SU(2) electrons at fillings 1/3, 2/3 and 5/3 of bilayer graphene's N = 2 Landau level, near a weaker dielectric

Electrons with two degenerate flavours on the infinite plane are confined to bilayer graphene's N = 2 Landau level, with ν particles per flux quantum. Lengths are in magnetic lengths ℓ, and energies in e²/ℓ. A half-space with 0.25 times the host's permittivity begins at distance 2, which gives each unit charge an image 0.6. The pair potential is v(r) = 1/r + 0.6/√(r² + 16), with transform v̂(k) = 2π(1 + 0.6 exp(−4k))/k. The level's form factor is F = 1 − (1/2)x + (1/16)x², with x = k². We bound ε, the least interaction energy per particle less the uniform mean field, over all flavour states, in this projected model.

Bounds are rounded outwards: lower ones and their terms down, and upper ones (the trial states' energies) up. Gaps and percentages come from the printed numbers.

The guiding centres Rⱼ have a structure factor s = ⟨|Σⱼ exp(ik·Rⱼ)|²⟩/N ≥ 0, averaged over angles and without the mean density's peak. Write x = k² and [f] = ∫s f exp(−x/2) dx. A particle has on average aₘ = 2ν − 2(−1)ᵐ + [Lₘ] ≥ 0 partners of relative angular momentum m, with Laguerre's Lₘ(x). Swapping a pair's flavours gives −(−1)ᵐ, so the SU(2) generators' structure factor, also nonnegative, has moments [Lₘ]′ = 3 − (3/2)aₘ for even m and −3 + (1/2)aₘ for odd m. Pairs of holes can't be negative in number either, so aₘ ≥ 12 − 12/ν for odd m and 4 − 4/ν for even m. With U = (1 − (1/2)x + (1/16)x²)² v̂/(4π), ε = ε₀ + [U]/2, where ε₀ = −½∫U exp(−x/2) dx = −0.43969, rounded down. Since s ≥ 0, any W ≤ U has [W] ≤ [U], and any Y ≥ 0 has [Y] ≥ 0. A certificate is a W whose moment the constraints bound from below. Interval arithmetic proves each inequality for all x > 0.

ν = 1/3.
W = 0.09553L₀ + 0.04942L₁ + 0.03131L₂ + 0.01163L₄ + 0.00088L₅ = 0.18877 − 0.16296x + 0.10989x²/2 − 0.05532x³/6 + 0.01603x⁴/24 − 0.00088x⁵/120 ≤ U

x | 0.5 | 1 | 2.4 | 2.6 | 4 | 7.7 | 9.4 | 15
U | 0.4292 | 0.1599 | 0.0083 | 0.0047 | 0 | 0.1319 | 0.5417 | 7.383
W | 0.1199 | 0.0722 | 0.0083 | 0.0041 | −0.0106 | 0.1319 | 0.5305 | 7.234

So [W] = 0.17634 − 0.37754ν + 0.09553a₀ + 0.04942a₁ + 0.03131a₂ + 0.01163a₄ + 0.00088a₅, and ε ≥ −0.43969 + 0.02524 = −0.41445.

ν = 2/3.
W = −0.000015L₀ + 0.00174L₂ + 0.00149L₄ + 0.00173L₆ + 0.00053L₇ = 0.005475 − 0.02353x + 0.04776x²/2 − 0.05911x³/6 + 0.04599x⁴/24 − 0.02151x⁵/120 + 0.00544x⁶/720 − 0.00053x⁷/5040 ≤ U
Y = 0.00001L₀ ≥ 0

x | 0.5 | 1 | 2.3 | 3.3 | 5.2 | 6.4 | 10 | 15
U | 0.4292 | 0.1599 | 0.0108 | 0.0003 | 0.0018 | 0.0256 | 0.8005 | 7.383
W | −0.0014 | −0.0023 | 0.0010 | 0.0003 | 0.0018 | 0.0137 | 0.0480 | 0.7635
Y | 0.00001 | 0.00001 | 0.00001 | 0.00001 | 0.00001 | 0.00001 | 0.00001 | 0.00001

So [W] − [Y]′ = 0.0088 − 0.01095ν + 0.00174a₂ + 0.00149a₄ + 0.00173a₆ + 0.00053a₇, and ε ≥ −0.43969 + 0.00075 = −0.43894.

ν = 5/3. Use the first certificate again.

So [W] ≥ 0.01009 + 0.09553(a₀ − 8/5) + 0.04942(a₁ − 24/5) + 0.03131(a₂ − 8/5) + 0.01163(a₄ − 8/5) + 0.00088(a₅ − 24/5), and ε ≥ −0.43969 + 0.00504 = −0.43465.

Upper bounds come from Hartree–Fock states with full flavours and one partly filled. Uniform occupation f of a flavour gives its particles fε₀.

State | ν = 1/3 | ν = 2/3 | ν = 5/3
uniform occupation | −0.1465 | −0.2931 | −0.3810
stripes | −0.3459 (period 4.6) | −0.3928 (period 4.6) | −0.4209 (period 4.6)
triangular Wigner crystal | −0.3761 | −0.4079 (of holes) | −0.4269 (of holes)
triangular crystal of 2-particle bubbles | −0.3463 | −0.3930 (of holes) | −0.4210 (of holes)
triangular crystal of 3-particle bubbles | −0.3033 | −0.3715 (of holes) | −0.4124 (of holes)
triangular crystal of 4-particle bubbles | −0.2580 | −0.3488 (of holes) | −0.4033 (of holes)

Optimized lower bounds follow, first from the pair constraints up to a given m, and last with one group of them left out.

Constraints | ν = 1/3 | ν = 2/3 | ν = 5/3 | Time
s ≥ 0 alone | −0.4397 | −0.4397 | −0.4397 | –
m ≤ 1 | −0.4390 | −0.4397 | −0.4396 | 0.04 s
m ≤ 3 | −0.4275 | −0.4397 | −0.4373 | 0.08 s
m ≤ 5 | −0.4145 | −0.4397 | −0.4347 | 0.08 s
m ≤ 7 | −0.4144 | −0.4390 | −0.4347 | 0.1 s
m ≤ 11 | −0.4141 | −0.4390 | −0.4346 | 0.2 s
m ≤ 15 | −0.4134 | −0.4390 | −0.4345 | 0.2 s
m ≤ 19 | −0.4134 | −0.4390 | −0.4345 | 0.2 s
m ≤ 19 without aₘ ≥ 0 | −0.4397 | −0.4397 | −0.4345 | –
m ≤ 19 without the flavour channel | −0.4137 | −0.4390 | −0.4345 | –
m ≤ 19 without hole pairs | – | – | −0.4397 | –

With gaps relative to the best trial energy:
At ν = 1/3, −0.4134 ≤ ε ≤ −0.3761 (9.9%); at maximal polarization, the pair constraints of the one partly filled flavour give ε ≥ −0.4120.
At ν = 2/3, −0.43894 ≤ ε ≤ −0.4079 (7.6%); at maximal polarization, the pair constraints of the one partly filled flavour give ε ≥ −0.4259.
At ν = 5/3, −0.4345 ≤ ε ≤ −0.4269 (1.8%); at maximal polarization, the pair constraints of the one partly filled flavour give ε ≥ −0.4342.

The first amplitudes at the relaxations' optima are uncertified, and 0 means under 0.0005.

m | 0 | 1 | 2 | 3 | 4 | 5 | 6 | 7
pseudopotential Vₘ | 0.737 | 0.589 | 0.497 | 0.409 | 0.376 | 0.331 | 0.303 | 0.282
ν = 1/3: aₘ with pair constraints | 0 | 0 | 0 | 1.29 | 0 | 0 | 4.12 | 1.52
in the best trial state | 0 | 0.28 | 0 | 1.40 | 0 | 2.08 | 0 | 1.52
ν = 2/3: aₘ with pair constraints | 0.15 | 1.10 | 0 | 4.69 | 0 | 2.54 | 0 | 0
in the best trial state | 0 | 2.14 | 0 | 2.70 | 0 | 3.04 | 0 | 2.76
ν = 5/3: aₘ with pair constraints | 1.60 | 4.80 | 1.60 | 5.06 | 1.60 | 4.80 | 2.42 | 5.10